Hydrogen in a hard sphere with a transverse electric field, an electric field and a magnetic field

In atomic units and without spin, H = ½(p + A)² − 1/r + 0.5x + 0.5z, with A = (−y, x, 0), in the continuum ball r < 2, with ψ = 0 at its wall. Enclose E, the lowest level.

Bounds are rounded outwards (lower ones and floors down, upper ones up). Gaps come from the printed numbers.

Split off U = 0.5x + 0.5z + 0.5(x² + y²), which is at least −1 − 1 = −2 in the ball. The rest, including L_z, separates, and local energies bound its first levels:
level | orbital (m) | at least | with U = −2
1 | 1s | −0.126 | −2.126
2 | 2p (−1) | 0.576 | −1.424
3 | 3d (−2) | 1.327 | −0.673
4 | 2p (0) | 1.576 | −0.424
5 | 3d (−1) | 2.327 | 0.327
6 | 4f (−3) | 2.342 | 0.342
7 | 2p (1) | 2.576 | 0.576
8 | 3d (0) | 3.327 | 1.327
9 | 2s | 3.327 | 1.327
10 | 4f (−2) | 3.342 | 1.342
11 | 5g (−4) | 3.646 | 1.646
12 | 3d (1) | 4.327 | 2.327

Try f = (2 − r)Y(0, 0), where Y(ℓ, m) are normalized spherical harmonics with Condon–Shortley signs.
  xY(0, 0) = r[−(√6/6)Y(1, 1) + (√6/6)Y(1, −1)], and ⟨r⟩ = 1.
  zY(0, 0) = r[(√3/3)Y(1, 0)], and ⟨r⟩ = 1.
  (x² + y²)Y(0, 0) = r²[(2/3)Y(0, 0) − (2√5/15)Y(2, 0)], and ⟨r²⟩ = 8/7.
With ⟨½p²⟩ = 5/4 and ⟨1/r⟩ = 5/4, E ≤ 1.25 − 1.25 + 8/21 ≤ 0.381, and the variance is 1.258. Temple's bound E ≥ ⟨H⟩ − variance/(ρ − ⟨H⟩) needs a floor ρ under level 2 but above ⟨H⟩, and −1.424 is too low.

To raise it, replace U by sU − 2(1 − s), so that every level rises with s. A floor ρ for one level then stays valid at larger s. There, each negative root of (H − ρ)v = μ(H − ρ)²v in a basis gives a floor ρ + 1/μ for one of the levels below (Lehmann). With 506 polynomials, and each s chosen beforehand from their Ritz values:
s | floor used | new floors, from level 1 | seconds, given the matrices
0.2 | 2.327 for level 12 | −1.672, −0.917, −0.129, 0.027, 0.822, 0.911, 1.083, 1.771, 1.852, 1.868, 2.234 | 0.1
0.3 | 2.234 for level 11 | −1.449, −0.666, 0.141, 0.250, 1.069, 1.194, 1.333, 1.992, 2.114, 2.130 | 0.09
0.5 | 1.992 for level 8 | −1.009, −0.173, 0.678, 0.690, 1.558, 1.758, 1.827 | 0.09
0.55 | 1.758 for level 6 | −0.900, −0.051, 0.799, 0.811, 1.679 | 0.1
0.85 | 1.679 for level 5 | −0.257, 0.671, 1.444, 1.602 | 0.08
1 | 1.444 for level 3 | 0.059, 1.025 | 0.09
With ρ = 1.025 as the floor for level 2, the single function f gives E ≥ 0.3810 − 1.258/0.644 ≥ −1.6. Two orthogonal functions, each normalized, do better:
function | row of H | row of H² | coefficient
(2 − r)Y(0, 0) | 0.381, 0.913 | 1.4028, 5.2138 | 5
(2 − r)(r − 1)Y(0, 0) | 0.913, 3.944 | 5.2138, 25.1008 | −1
That mixture has ⟨H⟩ ≈ 4.339/26 ≈ 0.167, ⟨H²⟩ ≈ 8.0328/26 ≈ 0.3090 and variance 0.281, so −0.17 ≤ E ≤ 0.17.

Lehmann's lower bound is Temple's for the best mixture. Here it and Ritz's upper bound use polynomials in r, x, y and z that vanish at the wall, and Δ ≈ 0.965 is the distance to level 2.
degree | functions | Lehmann from 1.025 | Ritz | gap/Δ | seconds, given the matrices
1 | 1 | −1.6 | 0.4 | 2.1 | 0.004
2 | 5 | −0.12 | 0.10 | 0.23 | 0.004
3 | 14 | 0.040 | 0.063 | 0.024 | 0.004
4 | 30 | 0.0572 | 0.0601 | 0.0030 | 0.005
5 | 55 | 0.05944 | 0.05978 | 3.5e-4 | 0.006
7 | 140 | 0.0597528 | 0.0597545 | 1.8e-6 | 0.02
9 | 285 | 0.0597544501 | 0.0597544546 | 4.7e-9 | 0.06
The first floor, −1.424, is below E itself.

The best function has ⟨x⟩ ≈ −0.173 (f has 0), ⟨z⟩ ≈ −0.172 (f has 0) and ⟨x² + y²⟩ ≈ 0.535 (f has 0.762), and its largest weights are 0.9373 on Y(0, 0), 0.0316 on Y(1, −1), 0.0237 on Y(1, 0), 0.0034 on Y(1, 1) and 0.0024 on Y(2, 0) (uncertified).

Scaling the applied fields:
factor | steps in s | level 2's floor before | after | lower | upper
0.1 | 2 | 1.276 | 1.337 | −0.12295 | −0.12294
0.3 | 1 | 0.676 | 1.319 | −0.10666 | −0.10665
0.7 | 5 | −0.524 | 1.104 | −0.02954 | −0.02953
1 | 6 | −1.424 | 1.025 | 0.05975 | 0.05976
At factor 1.3 no bound was found.